Ground-state bootstrap of a tetrahedron of quartic oscillators

On the whole of ℝ⁴, with ħ = 1, H = ½(p_x² + p_y² + p_z² + p_w²) + V and
  V = 0.5(x² + y² + z² + w²) + (x⁴ + y⁴ + z⁴ + w⁴) + 3(x²w² + x²z² + y²z²) + [(x − y)² + (y − w)² + (z − w)²].
Bound the ground energy E₀ on both sides.

Bounds, including derived ones, are rounded outwards (lower ones down, upper ones up). Widths, growth factors and percentages come from the printed numbers, and keep two significant digits.

Expanded, V = x⁴ + 3x²z² + 3x²w² + y⁴ + 3y²z² + z⁴ + w⁴ + 1.5x² − 2xy + 2.5y² − 2yw + 1.5z² − 2zw + 2.5w². The ground state is invariant under (x, y, z, w) → (−x, −y, −z, −w) and (x, y, z, w) → (z, w, x, y). The partial derivatives of V are
  V_x = 4x³ + 6xz² + 6xw² + 3x − 2y
  V_y = 4y³ + 6yz² − 2x + 5y − 2w
  V_z = 6x²z + 6y²z + 4z³ + 3z − 2w
  V_w = 6x²w + 4w³ − 2y − 2z + 5w
Stationarity, ⟨[H, O]⟩ = 0, gives
  O = xp_x: ⟨p_x²⟩ = 4⟨x⁴⟩ + 6⟨x²z²⟩ + 6⟨x²w²⟩ + 3⟨x²⟩ − 2⟨xy⟩
  O = yp_y: ⟨p_y²⟩ = 4⟨y⁴⟩ + 6⟨y²z²⟩ − 2⟨xy⟩ + 5⟨y²⟩ − 2⟨yw⟩
  O = xp_y − yp_x: −4⟨x³y⟩ + 4⟨xy³⟩ − 6⟨xyw²⟩ − 2⟨x²⟩ + 2⟨xy⟩ − 2⟨xw⟩ + 2⟨y²⟩ = 0
  O = xp_w − wp_x: 2⟨x³w⟩ − 6⟨xz²w⟩ − 2⟨xw³⟩ − 2⟨xy⟩ − 2⟨xz⟩ + 2⟨xw⟩ + 2⟨yw⟩ = 0
  O = yp_z − zp_y: 6⟨x²yz⟩ + 2⟨y³z⟩ − 2⟨yz³⟩ + 2⟨xz⟩ − 2⟨yz⟩ − 2⟨yw⟩ + 2⟨zw⟩ = 0
  O = zp_w − wp_z: −6⟨y²zw⟩ − 4⟨z³w⟩ + 4⟨zw³⟩ − 2⟨yz⟩ − 2⟨z²⟩ + 2⟨zw⟩ + 2⟨w²⟩ = 0
So E₀ = ⟨ε⟩, with ε = 3x⁴ + 9x²z² + 9x²w² + 3y⁴ + 9y²z² + 3z⁴ + 3w⁴ + 3x² − 4xy + 5y² − 4yw + 3z² − 4zw + 5w².

Every state has ⟨O†O⟩ ≥ 0, and the ground state also has ⟨O†[H, O]⟩ ≥ 0, as O cannot lower its energy. For O = ∂_x + W, with a polynomial W, these are ⟨P⟩ ≥ 0 and ⟨N⟩ ≥ 0, where
  P = xV_x + W² − W_x, N = ½V_xx − 2WV_x + 0.5|∇W|², and likewise in the other variables.

From below:
  O = ∂_x + 2.2x − 0.4y: P₁ = 4x⁴ + 6x²z² + 6x²w² + 7.84x² − 3.76xy + 0.16y² − 2.2
  O = ∂_y − 0.4x + 2.5y − 0.4w: P₂ = 4y⁴ + 6y²z² + 0.16x² − 4xy + 0.32xw + 11.25y² − 4yw + 0.16w² − 2.5
  O = ∂_z + 2.2z − 0.4w: P₃ = 6x²z² + 6y²z² + 4z⁴ + 7.84z² − 3.76zw + 0.16w² − 2.2
  O = ∂_w − 0.4y − 0.4z + 2.5w: P₄ = 6x²w² + 4w⁴ + 0.16y² + 0.32yz − 4yw + 0.16z² − 4zw + 11.25w² − 2.5
  ε − 0.5P₁ − 0.5P₂ − 0.5P₃ − 0.5P₄ = x⁴ + 3x²z² + 3x²w² + y⁴ + 3y²z² + z⁴ + w⁴ − x² − 0.12xy − 0.16xw − 0.785y² − 0.16yz − z² − 0.12zw − 0.785w² + 4.7
This is 4.22 plus a sum of squares, whose exact Gram matrix has size 10.
Hence E₀ ≥ 4.22.

From above:
  O = ∂_x + 3.2x + 0.1y: N₅ = −25.6x⁴ − 0.8x³y − 38.4x²z² − 38.4x²w² − 1.2xyz² − 1.2xyw² − 13.2x² + 12.2xy + 0.4y² + 3z² + 3w² + 6.625
  O = ∂_y + 0.1x + 3.2y: N₆ = −0.8xy³ − 1.2xyz² − 25.6y⁴ − 38.4y²z² + 0.4x² + 11.8xy + 0.4xw − 26y² + 12.8yw + 3z² + 7.625
  O = ∂_z + 3.2z + 0.1w: N₇ = −38.4x²z² − 1.2x²zw − 38.4y²z² − 1.2y²zw − 25.6z⁴ − 0.8z³w + 3x² + 3y² − 13.2z² + 12.2zw + 0.4w² + 6.625
  O = ∂_w + 0.1z + 3.2w: N₈ = −1.2x²zw − 38.4x²w² − 0.8zw³ − 25.6w⁴ + 3x² + 0.4yz + 12.8yw + 0.4z² + 11.8zw − 26w² + 7.625
  −ε − 0.18N₅ − 0.17N₆ − 0.18N₇ − 0.17N₈ = 1.608x⁴ + 0.144x³y + 4.824x²z² + 0.42x²zw + 4.44x²w² + 0.136xy³ + 0.42xyz² + 0.216xyw² + 1.352y⁴ + 4.44y²z² + 0.216y²zw + 1.608z⁴ + 0.144z³w + 0.136zw³ + 1.352w⁴ − 1.742x² − 0.202xy − 0.068xw − 1.192y² − 0.068yz − 0.352yw − 1.742z² − 0.202zw − 1.192w² − 4.9775
This is −5.8 plus a sum of squares, whose exact Gram matrix has size 11.
Hence E₀ ≤ 5.8.

Give weight 1 to x, y, z and w and weight 2 to each momentum. Both conditions, for all O up to a total weight, and stationarity, for products of two such O, form a semidefinite program in the moments. Its least and greatest ⟨H⟩ bound E₀, and its duals are checked exactly. The width between the bounds is relative to the zero-point energy, E₀ − min V ≈ 4.81.

constraints | free moments | lower | upper | width | seconds
⟨V⟩ with position moments only | 25 | 0 | none | — | 0.05
weight 2, without ⟨O†[H, O]⟩ ≥ 0 | 23 | 4.28 | none | — | 0.06
weight 2 (19 operators) | 23 | 4.28 | 5.64 | 0.28 | 0.1
weight 3 (55 operators) | 79 | 4.8055 | 4.836 | 0.0063 | 0.8
weight 4 (140 operators) | 209 | 4.8073134 | 4.80751 | 4.1×10⁻⁵ | 14

Trial states give E₀ ≤ 4.889 (Hartree product) and E₀ ≤ 4.8073209 (15 oscillator states a variable). The bootstrap's upper bound passes the first at weight 3.

With constraints left out at weight 3, each bound's distance from the opposite end of the best interval, [4.8073134, 4.8073209], grows by the factor in brackets:

restriction | lower | upper
no O above weight 2 mixes variables | 4.60 (×110) | 5.14 (×12)
no O above weight 2 mixes three variables | 4.8053 (×1.1) | 4.837 (×1.0)
⟨O†[H, O]⟩ ≥ 0 only to weight 2, stationarity kept | 4.28 (×290) | 5.64 (×29)
⟨O†O⟩ only to weight 2 | 4.28 (×290) | 5.64 (×29)
no O of weight 3 acts on x or z | 4.47 (×190) | 5.35 (×19)

The same constraints bound other means. The further columns are uncertified.

mean of | certified at weight 3 | a loose optimum at weight 2, without ⟨O†[H, O]⟩ ≥ 0 | Hartree product state
x² | [0.1877, 0.1917] | 0.24 | 0.19
y² | [0.1821, 0.1850] | 0.21 | 0.18
xy | [0.0238, 0.0265] | 0.042 | 0 within 10⁻⁴
yw | [0.0227, 0.0253] | 0.034 | 0 within 10⁻⁴
x⁴ | [0.1038, 0.1108] | 0.11 | 0.099
p_x² | [1.342, 1.358] | 1.09 | 1.35

The covariance of x and y is in [0.0238, 0.0265], so they are correlated. O = 0.81x + y + 0.81z + w − 0.05x³ − 0.03x²y − 0.09x²z − 0.09xz² − 0.05z³ − 0.03z²w has zero mean, ⟨O[H, O]⟩ ≤ 1.5752 and ⟨O²⟩ ≥ 0.7118, so E₁ − E₀ ≤ 2.213 (diagonalization gives 2.155). A Gaussian with variances 0.18, 0.17, 0.18 and 0.17 gives E₀ ≤ 4.8981, above the best upper bound by 1.9% of the zero-point energy.